A particle in an undecomino

A · B C
D E F G
H I · ·
J K · ·

A to K are unit squares. Bound the lowest eigenvalue λ of the continuum −∇² in the lettered region, with ψ = 0 on its walls. Where is the coarse lower bound's slack?

Bounds are rounded outwards (lower ones down, upper ones up). Gaps come from the printed bounds.

Enlarging the region lowers λ, so the enclosing 4×4 box gives λ ≥ π²(1/16 + 1/16) ≥ 1.233. Rounding it into a disc of the same area 11 also lowers it (Faber–Krahn), so λ ≥ 2.4048²π/11 ≥ 1.651. Along a wall-to-wall chord of length ℓ, the kinetic energy is at least π²/ℓ² per unit probability. Summed over the axis-parallel chords through a point, 1/ℓ² is 1/16 + 1/16 = 1/8 in D; 1/16 + 1/9 = 25/144 in E; 1/16 + 1/4 = 5/16 in F, G, H and J; 1/9 + 1/4 = 13/36 in I and K; 1/4 + 1/4 = 1/2 in B and C; 1/16 + 1 = 17/16 in A. So λ ≥ π²/8 ≥ 1.233.

The inscribed 2×3 rectangle DEHIJK gives λ ≤ 13π²/36 ≤ 3.565. A better trial state mixes the normalized ground states of three rectangles, each extended by zero: u₁ on DEHIJK (2×3, level 3.565), u₂ on ADHJ (1×4, level 10.49) and u₃ on DEFG (4×1, level 10.49). Where they overlap, (∫uᵢuⱼ, ∫∇uᵢ·∇uⱼ) is (0.534, 1.65) for u₁u₂; (0.214, 0.369) for u₁u₃; (0.139, 0.172) for u₂u₃. These are rounded to the safe side, and ψ = 50u₁ + 2u₂ + 3u₃ has ∫ψ² ≥ 2685.668 and ∫|∇ψ|² ≤ 9491.634, so λ ≤ 3.535.

Hersch's method gives each shared edge its own number p, and adds p∫ψ² over that edge to the energy on one side and −p∫ψ² on the other, which changes nothing in total. Each square then separates into intervals with these Robin coefficients at their ends (∞ at walls), and λ is at least the lowest square's level. The table gives each interval's two coefficients and its ground state, with rounded constants and coordinates measured within the square, and adds up the exact levels, each rounded down.

square | x ends: ground state | y ends: ground state | level ≥
A | (∞, ∞): sin(πx) | (−2.6, ∞): sinh(2.57(1−y)) | 9.86 − 6.61 = 3.25
B | (∞, 0.86): sin(1.98x) | (−1.22, ∞): sinh(0.831(1−y)) | 3.92 − 0.69 = 3.23
C | (−0.86, ∞): sin(0.639(1−x)) | (0.19, ∞): sin(1.68(1−y)) | 0.40 + 2.83 = 3.23
D | (∞, 0.08): sin(1.62x) | (−0.42, 2.6): sin(0.787(1−y) + 0.29) | 2.62 + 0.61 = 3.23
E | (−0.08, 1.01): cos(0.801x + 0.10) | (0.06, ∞): sin(1.61(1−y)) | 0.64 + 2.58 = 3.22
F | (−1.01, 0.58): cosh(1.08(1−x) + 0.60) | (∞, 1.22): sin(2.10y) | −1.18 + 4.39 = 3.21
G | (−0.58, ∞): sin(1.08(1−x)) | (∞, −0.19): sin(1.44y) | 1.15 + 2.07 = 3.22
H | (∞, −0.14): sin(1.48x) | (0.75, 0.42): cos(1.02y − 0.63) | 2.17 + 1.04 = 3.21
I | (0.14, ∞): sin(1.66(1−x)) | (0.71, −0.06): cos(0.704y − 0.79) | 2.73 + 0.49 = 3.22
J | (∞, 0.03): sin(1.59x) | (∞, −0.75): sin(0.845y) | 2.52 + 0.71 = 3.23
K | (−0.03, ∞): sin(1.55(1−x)) | (∞, −0.71): sin(0.906y) | 2.40 + 0.82 = 3.22

Hence λ ≥ 3.21, set by F and H. Subdividing tightens this. Each row below uses the optimal p on its grid for the lower bound, and Rayleigh–Ritz with piecewise biquadratic functions for the upper one. Graded parts grow as 1:3:5:… from both ends.

parts per side | numbers p | functions | lower | upper | gap/upper | time
1 | 13 | 27 | 3.23 | 3.45 | 6.4% | 7 ms
2 equal | 70 | 141 | 3.325 | 3.414 | 2.6% | 10 ms
4 equal | 316 | 633 | 3.367 | 3.407 | 1.2% | 30 ms
8 equal | 1336 | 2673 | 3.387 | 3.404 | 0.50% | 0.1 s
8 graded | 1336 | 2673 | 3.3939 | 3.4022 | 0.24% | 0.1 s
16 graded | 5488 | 10977 | 3.3995 | 3.4019 | 0.071% | 0.6 s

The certificate's 3.21 closes 89% of the gap between Faber–Krahn's 1.651 and the upper bound 3.4019.

With undivided squares, the best p makes all 11 levels equal, and their Lagrange multipliers act as probabilities. On the best trial state the 11 inequalities have a total slack of 3.4019 − 3.23 ≈ 0.17. The shares, uncertified, are:

square | multiplier | trial probability | slack
I | 26.8% | 28.8% | 11.8%
H | 24.0% | 27.8% | 1.1%
E | 17.2% | 13.6% | 52.2%
D | 11.9% | 12.3% | 16.7%
K | 6.2% | 8.0% | 0.1%
J | 6.4% | 8.0% | 0.2%
F | 4.1% | 0.8% | 14.5%
A | 0.4% | 0.3% | 2.3%
B | 1.5% | 0.2% | 0.9%
G | 0.7% | 0.1% | 0.1%
C | 0.8% | 0.1% | 0.1%